Exactly solvable pieces for the mixed-spin (5/2, 1/2) Heisenberg model on a bond-depleted simple cubic lattice, J = (1, 2/3, 1, 1/2)

Spins 5/2 (A sites) and 1/2 (B and C sites) sit on an infinite simple cubic lattice with 1/6 of its bonds removed. Its 3D cell has eight sites (A1, A2, B1 to B4, C1, C2), and B3(0,0,1) is B3 shifted by (0,0,1) cells. Each cell's 20 bonds form four symmetry classes:
class 1, J₁ = 1: A1–B1, A1–B2, A1–B3(0,0,1), A1–B4, A2–B1, A2–B2(1,−1,0), A2–B3(1,−1,1), A2–B4 (making one-dimensional strands)
class 2, J₂ = 2/3: B1–C1(0,0,1), B1–C2(1,−1,1), B2–C1, B2–C2, B3–C1, B3–C2, B4–C1, B4–C2(1,−1,0) (making one-dimensional strands)
class 3, J₃ = 1: A1–A2(−1,0,0), A1–A2(0,1,0) (making chains)
class 4, J₄ = 1/2: B1–B3(0,−1,1), B2–B4(−1,0,0) (making dimers)
H = Σ J Sᵢ·Sⱼ counts each bond once, with ħ = 1. Bound the ground-state energy per site, e.

Decimal bounds are rounded outwards (lower ones down, upper ones up). Gaps and percentages come from the printed numbers.

Let cₖ be the mean of ⟨S·S⟩ over class k. The classes have 1, 1, 1/4 and 1/4 bonds per site, so e = c₁ + (2/3)c₂ + (1/4)c₃ + (1/8)c₄. An operator inequality on a small piece, averaged over its symmetry copies, constrains c₁, c₂, c₃ and c₄ in any state. Minimizing e under such constraints gives a lower bound. A piece's sites are numbered as listed, and a sum of spins shares its letter with its quantum number.

Single bonds allow −7/4 ≤ c₁ ≤ 5/4 for spins 1/2 and 5/2, −3/4 ≤ c₂, c₄ ≤ 1/4 for spins 1/2 and 1/2 and −35/4 ≤ c₃ ≤ 25/4 for spins 5/2 and 5/2, so e ≥ −145/32, with the optimum c = (−7/4, −3/4, −35/4, −3/4).

Stars.
(a) On the four-arm star {C1, B2, B3, B4, B1(0,0,−1)}, K = S₂+S₃+S₄+S₅ and T = S₁+K give S₁·K = (1/2)T(T+1) − (1/2)K(K+1) − 3/8, with minimum −3/2 at (K, T) = (2, 3/2) (next −1 at (1, 1/2), then 0 at (0, 1/2)). Its four bonds of class 2 give 4c₂ ≥ −3/2, which the last optimum's −3 violates.
(b) On the four-arm star {B1, C1(0,0,1), C2(1,−1,1), A1, A2}, K = S₂+S₃+S₄+S₅ and T = S₁+K give S₁·K = (1/2)T(T+1) − (1/2)K(K+1) − 3/8, with minimum −7/2 at (K, T) = (6, 11/2) (next −3 at (5, 9/2), then −5/2 at (4, 7/2)). Its bonds 1–4, 1–5 (class 1) and 1–2, 1–3 (class 2) give 2c₁ + 2c₂ ≥ −7/2, which the last optimum's −5 violates.
(c) On the five-arm star {B1, C1(0,0,1), B3(0,−1,1), C2(1,−1,1), A1, A2}, K = S₂+…+S₆ and T = S₁+K give S₁·K = (1/2)T(T+1) − (1/2)K(K+1) − 3/8, with minimum −15/4 at (K, T) = (13/2, 6) (next −13/4 at (11/2, 5), then −11/4 at (9/2, 4)). Its bonds 1–5, 1–6 (class 1), 1–2, 1–4 (class 2) and 1–3 (class 4) give 2c₁ + 2c₂ + c₄ ≥ −15/4, which the last optimum's −23/4 violates.
(d) On the six-arm star {A1, B1, B2, B4, B3(0,0,1), A2(−1,0,0), A2(0,1,0)}, K = S₂+…+S₇ and T = S₁+K give S₁·K = (1/2)T(T+1) − (1/2)K(K+1) − 35/8, with minimum −20 at (K, T) = (7, 9/2) (next −35/2 at (6, 7/2), then −15 at (5, 5/2)). Its bonds 1–2, 1–3, 1–4, 1–5 (class 1) and 1–6, 1–7 (class 3) give 4c₁ + 2c₃ ≥ −20, which the last optimum's −49/2 violates.
By (a), (b), (c) and (d), e = (1/24)(4c₂) + (1/8)(2c₁ + 2c₂) + (1/8)(2c₁ + 2c₂ + c₄) + (1/8)(4c₁ + 2c₃) ≥ −1/16 − 7/16 − 15/32 − 5/2 = −111/32, now at c = (−11/8, −3/8, −29/4, −1/4).

Complete multipartite pieces.
(e) On the square {B1, B4, A1, A2} (opposite corners first), K = S₁+S₂, L = S₃+S₄ and T = K+L give K·L = (1/2)T(T+1) − (1/2)L(L+1) − (1/2)K(K+1), with minimum −6 at (K, L, T) = (1, 5, 4) (next −5 at (1, 4, 3)). Its four bonds of class 1 give 4c₁ ≥ −6, which the last optimum's −11/2 satisfies.
They gain nothing, as c = (−11/8, −3/8, −29/4, −1/4) still satisfies all 4 inequalities kept for these pieces. The others aren't listed here.

Trial states give upper bounds.
Put B1, B2, B3 and B4 down and A1, A2, C1 and C2 up, reversing with each step along the first or second axis. Then 8 of 8, 8 of 8, 2 of 2 and 2 of 2 bonds are antiparallel, so c = (−5/4, −1/4, −25/4, −1/4) and e ≤ −289/96 < −3.0104.
On each antiparallel bond, with i up and j down, now apply exp(−2iθ SˣᵢSʸⱼ), and write s = sin θ, u = cos θ. These gates commute, and a partner of spin S shortens a site's mean spin by u^(2S). Summing 2S over a site's partners gives m = 14 (A1, A2), 13 (B1, B2, B3, B4) and 4 (C1, C2). With g = uᵐ⁻¹, a gated bond's ⟨S·S⟩ is multiplied by gᵢgⱼ + s(gᵢ + gⱼ):
  c₁ = −(5/4)u²⁵ − (5/4)su¹² − (5/4)su¹³
  c₂ = −(1/4)u¹⁵ − (1/4)su³ − (1/4)su¹²
  c₃ = −(25/4)u²⁶ − (25/2)su¹³
  c₄ = −(1/4)u²⁴ − (1/2)su¹²
At s = 0.08, c ≈ (−1.3457322, −0.2772992, −6.7086320, −0.2699500) and e ≤ −3.2415.

Each row keeps the pieces above it, except in the last column. Gaps run from the exact fractions above to the −3.2415 of the gated state, relative to its magnitude.
pieces added | inequalities kept for these pieces (the strongest for each left side) | e ≥ | gap | e ≥ from these and single bonds
single bonds | 8 | −4.5313 | 40% | −4.5313
stars | 18 | −3.4688 | 7.0% | −3.4688
complete multipartite pieces | 4 | −3.4688 | 7.0% | −4.0521
The last column also rests on:
  2c₁ + 2c₂ ≥ −4, from equal weights on the square {B2, B4, C1, A1} (opposite corners first)
  2c₁ + c₃ + c₄ ≥ −12, from equal weights on the square {B1(0,1,0), A1, B3(0,0,1), A2(0,1,0)} (opposite corners first)
  for complete multipartite pieces, e = (1/8)c₃ + (1/48)(4c₁) + (1/3)(2c₁ + 2c₂) + (1/8)(2c₁ + c₃ + c₄) ≥ −35/32 − 1/8 − 4/3 − 3/2 = −389/96
Of the inequalities kept in all rows together, 15 aren't printed above, as no bound in the table needs them.

So −3.4688 ≤ e ≤ −3.2415. The gated state leaves slack 0.3908 in (a), 0.2539 in (b), 0.2340 in (c) and 1.1998 in (d). Multiplied by 1/24, 1/8, 1/8 and 1/8, that is 7%, 14%, 13% and 66% of the gap of 0.2273. With e ≤ −3.2415, single bonds and the lettered inequalities force −1.500 ≤ c₁ ≤ −0.795; −0.375 ≤ c₂ ≤ 0.154; −8.409 ≤ c₃ ≤ −6.174.

Varying J₃ alone also uses:
  2c₁ + 2c₃ ≥ −35/2, from equal weights on the four-arm star {A1, B1, B2, A2(−1,0,0), A2(0,1,0)}
The bound is then a broken line:
J₃ | optimal c | e ≥
0 to 2/3 | (−3/2, −1/4, −7, −1/4) | −163/96 − (7/4)J₃
2/3 to 3/2 | (−11/8, −3/8, −29/4, −1/4) | −53/32 − (29/16)J₃
3/2 to 2 | (−5/4, −3/8, −15/2, −1/2) | −25/16 − (15/8)J₃